Sums of squares for the gap of a 6-state chain with a matrix-product ground state

On an infinite chain with the states |0⟩, |1⟩, |2⟩, |3⟩, |4⟩, |5⟩, Ω has amplitudes ⋯A(s₁)A(s₂)⋯, where
A(0) = [[0,0,1], [0,0,0], [0,0,1]]
A(1) = [[0,0,0], [1,0,1], [0,0,0]]
A(2) = [[0,1,0], [2,0,0], [0,1,0]]
A(3) = [[0,0,0], [0,1,0], [0,0,0]]
A(4) = [[1,0,0], [0,0,0], [1,0,1]]
A(5) = [[1,0,1], [0,0,0], [0,0,1]]
In H = Σhᵢ, each h projects 2 adjacent sites on the kernel of their density matrix in Ω. Bound the bulk gap Δ.

All bounds are rounded outwards (lower ones down, upper ones up). The percentage width comes from the printed bounds, as does the percentage after “at least”, which is rounded down.

The entries of A(s₁)A(s₂) give the 2-site states that occur in Ω:
(1,1): |04⟩ + |21⟩ + 2|22⟩ + |44⟩ + |45⟩ + 2|54⟩ + |55⟩
(1,2): |02⟩ + |23⟩ + |42⟩ + 2|52⟩
(1,3): |00⟩ + |04⟩ + |05⟩ + |21⟩ + |40⟩ + |45⟩ + 2|50⟩ + |54⟩ + 2|55⟩
(2,1): 2|14⟩ + |15⟩ + 2|24⟩ + 2|25⟩ + |31⟩ + 2|32⟩
(2,2): 2|12⟩ + 2|22⟩ + |33⟩
(2,3): 2|10⟩ + |14⟩ + 2|15⟩ + 2|20⟩ + 2|25⟩ + |31⟩
(3,1): |04⟩ + |21⟩ + 2|22⟩ + 2|44⟩ + |45⟩ + |54⟩
(3,2): |02⟩ + |23⟩ + 2|42⟩ + |52⟩
(3,3): |00⟩ + |04⟩ + |05⟩ + |21⟩ + 2|40⟩ + |44⟩ + 2|45⟩ + |50⟩ + |54⟩ + |55⟩
They span 9 of 36 dimensions. Products of length 2 span all 3×3 matrices and 3 sites have exactly 9 zero-energy states. So on any longer stretch those differ only by their end indices, and Ω is the infinite chain's only one. The range of h, split into the parts P that it does not mix, is the orthogonal complement, spanned by these vectors:
P₁: |01⟩; |03⟩; |11⟩; |13⟩; |30⟩; |34⟩; |35⟩; |41⟩; |43⟩; |51⟩; |53⟩
P₂: |00⟩ − |05⟩; |04⟩ − |21⟩; |00⟩ − |04⟩ − |40⟩ + |45⟩; |04⟩ + |21⟩ − |44⟩ − |55⟩; |04⟩ − |50⟩ − |54⟩ + |55⟩; |00⟩ + |04⟩ + |05⟩ − |45⟩ − |50⟩; |12⟩ − |22⟩ + |44⟩ − |45⟩ + |54⟩; |12⟩ − 2|33⟩
P₃: |02⟩ − |23⟩; 2|02⟩ + |23⟩ − |42⟩ − |52⟩
P₄: |10⟩ − |20⟩; |24⟩ − |32⟩; |20⟩ + |24⟩ − |25⟩; |10⟩ + |14⟩ − |15⟩ − |31⟩; |14⟩ − |15⟩ − |24⟩ + |31⟩; |14⟩ + |15⟩ − |25⟩ − |31⟩

The transfer map E(X) = ΣA(s)XA(s)ᵀ is [[2,1,1,1,2], [1,2,1,0,2], [5,1,1,1,1], [1,0,1,2,2], [1,1,1,1,3]] on X₁₁,X₁₃,X₂₂,X₃₁,X₃₃ and [[0,2,0,0], [2,0,0,0], [2,0,0,0], [0,2,0,0]] on X₁₂,X₂₁,X₂₃,X₃₂. From (x + 2)x⁴(x − 1)(x − 2)²(x − 7) = 0 its top eigenvalue is λ = 7, with left eigenvector L = [[11,0,6], [0,6,0], [6,0,13]] and right R = [[7,0,6], [0,9,0], [6,0,7]]. The next in modulus is 2, so the correlation length is 0.798.

One site has density matrix [[252,0,0,0,349,354], [0,156,156,0,0,0], [0,156,492,0,0,0], [0,0,0,54,0,0], [349,0,0,0,571,504], [354,0,0,0,504,533]]/2058. A single mode Σₓe^(ikx)(Oₓ − ⟨O⟩)Ω is orthogonal to Ω, so Δ is at most its energy f/S, where f and S are the Fourier sums over all x of ⟨O₀†HOₓ⟩ and of the connected Cₓ = ⟨O₀†Oₓ⟩. Cₓ and S come from unrounded values. The 9 best distinct bounds from the |s⟩⟨t|, with k the best multiple of π/2 or π/3 for each O:
O | ⟨O⟩ | C₀, C₁, C₂ | f | k | S | Δ ≤
|2⟩⟨0| | 0 | 6/49, 0, 0.00857 | 0.09056 | 0 | 242/1715 | 0.642
|2⟩⟨2| | 82/343 | 0.182, 0.0278, −0.00194 | 0.1851 − 0.009180 cos k | 0 | 0.2337 | 0.753
|2⟩⟨3| | 0 | 9/343, 0, 36/16807 | 0.02524 | 0 | 53/1715 | 0.817
|2⟩⟨4| | 0 | 571/2058, 0, 110/7203 | 0.1911 | 0 | 0.3107 | 0.616
|2⟩⟨5| | 0 | 533/2058, 0, 0.0273 | 0.1821 | 0 | 0.3185 | 0.572
|4⟩⟨0| | 0.170 | 0.0937, 0.0209, 0.00401 | 0.07931 + 0.01644 cos k | 0 | 0.1458 | 0.657
|4⟩⟨4| | 0.277 | 0.200, −0.00173, 0.00220 | 0.178 − 0.0252 cos k | 0 | 0.202 | 0.757
|4⟩⟨5| | 12/49 | 0.199, 96/2401, 93/16807 | 0.1623 + 0.02495 cos k | 0 | 0.2948 | 0.636
|5⟩⟨4| | 12/49 | 0.217, 96/2401, 93/16807 | 0.2119 − 0.002882 cos k | 0 | 0.3133 | 0.668
Optimizing a plane wave of one tensor B that replaces the A's on 1, 2 sites (45, 270 parameters, 0.2 s) gives Δ ≤ 0.192, 0.1883 at k = 0.

Lower bounds. Let εₘ be the least nonzero level of m consecutive terms with open ends. Terms more than 1 apart commute, so their products are ≥ 0, and ‖h‖ ≤ 1. Squaring the block and adding its translates, as Knabe did, then gives Δ ≥ (mεₘ − 1)/(m − 1), which no length below makes positive. More flexibly, a semidefinite program makes Σᵢⱼhᵢhⱼ/(m − |i − j|) − γΣhᵢ/m + Y⊗1 − 1⊗Y ≥ 0 on the block, where Y acts on the excited states of m − 1 terms, within each class of strings that they connect. Over all translates Y cancels and only distant products are missing, so H² ≥ γH and Δ ≥ γ.
m | largest matrix | εₘ ≥ | unknowns in Y | γ | seconds
2 | 58 | 0.2471 | 71 | 0.0727 | 0.2
3 | 341 | 0.1974 | 4036 | 0.1816 | 28

What mattered at m = 2. Each version of that inequality is limited by a worst block state (uncertified), whose products at distance 0, 1, … add up to about the best γ, in units of its energy.
version | % of its energy in the leading parts of h | products by distance | γ
Y = 0 | P₂: 80, P₄: 14, P₁: 3, P₃: 3 | 1.000, −1.506 | none
full | P₂: 60, P₄: 17, P₃: 17, P₁: 6 | 1.0000, −0.9272 | 0.0727
The best trial state puts 1, 65, 12, 22% of its energy in P₁, P₂, P₃, P₄.

So 0.1816 ≤ Δ ≤ 0.1883, a width of 3.6% of the upper bound. The level ε₃ exceeds Δ by at least 4.8%. A ring of 5 sites has gap 0.188 (uncertified).